The saturation field of the spin-(3/2, ½, ½, ½) Heisenberg chain of corner-sharing pentagons

Each cell n ∈ ℤ has spins aₙ, bₙ, cₙ and dₙ of lengths 3/2, ½, ½ and ½ (ħ = 1), and

H = H₀ − h Sᶻ_total, with H₀ = Σₙ [aₙ·bₙ + bₙ·dₙ + dₙ·aₙ₊₁ + aₙ·cₙ + cₙ·aₙ₊₁].

Bracket h_sat, the least h at which the polarized state is a ground state.

Upper bounds are rounded up, after adding a tiny safety margin.

The polarized state has ⟨H₀⟩ = 4 × 3/4 + 1/4 = 3.25 per cell. A magnon (one spin lowered by a step) of momentum k costs an eigenvalue of h + T, where the Hermitian matrix T has

T_aa = −2, T_bb = −2, T_cc = −3, T_dd = −2, T_ab = 0.5√3, T_ac = 0.5√3 (1 + e^(−ik)), T_ad = 0.5√3 e^(−ik), T_bc = 0, T_bd = 0.5, T_cd = 0.

With u = cos k, det(h + T) = h⁴ − 9h³ − 1.5uh² + 26.75h² + 6.75uh − 29.25h − 7.875u + 7.875. This is h(h − 2)(h − 4.5)(h − 2.5) at k = 0 and (h − 3)(h − 1)(h − 1.5)(h − 3.5) at k = π. Over all k, the largest root in h occurs at k = 0. Below it a magnon lowers the energy, so h_sat ≥ h₁ = 4.5, where det(h + T) = −7.875(u − 1).

For each spin let ν = s − Sᶻ and β = S⁺/√(2s). Then, summing the quadratic form over sites, H = const + β†(h + T)β + V, with

V = Σₙ [ν(aₙ)ν(bₙ) + ν(bₙ)ν(dₙ) + ν(dₙ)ν(aₙ₊₁) + ν(aₙ)ν(cₙ) + ν(cₙ)ν(aₙ₊₁) + (h − 2) ν(aₙ)(ν(aₙ) − 1)/3].

At h = 4.5, with |A|² = A†A, β†(h + T)β = Σₙ [(1/6) |a⁺ₙ + 3c⁺ₙ + a⁺ₙ₊₁|² + (1/10) |b⁺ₙ + 5d⁺ₙ + a⁺ₙ₊₁|² + (1/240) |5a⁺ₙ + 24b⁺ₙ − a⁺ₙ₊₁|² + (7/48) |a⁺ₙ − a⁺ₙ₊₁|²]. Every part is nonnegative at h₁, so h_sat = h₁ exactly.

For comparison, H is the sum of the translates of

K = a₁·b₁ + b₁·d₁ + d₁·a₂ + a₁·c₁ + c₁·a₂ − h[(1/2) (aᶻ₁ + aᶻ₂) + bᶻ₁ + cᶻ₁ + dᶻ₁],

whose polarized state lies below all its states with 1, 2, 3 and 4 magnons beyond h ≈ 4.50000, 3.789, 3.351 and 2.934 respectively (no larger number needs more than the highest of these), so h_sat ≤ 4.50001.

With coupling g on cₙ·aₙ₊₁, the cluster d₁…b₃ confirms each h₁ as h_sat to 0.00001:

g | h₁ | reached at
−1 | 1 + √6 ≈ 3.4495 | k = π
0.25 | (8 + √34)/4 ≈ 3.4577 | k = π
0.5 | (11 + √13)/4 ≈ 3.6514 | k = 0
1.5 | (15 + 3√5)/4 ≈ 5.4271 | k = 0
2 | (17 + √73)/4 ≈ 6.3860 | k = 0
3 | (21 + 3√17)/4 ≈ 8.3423 | k = 0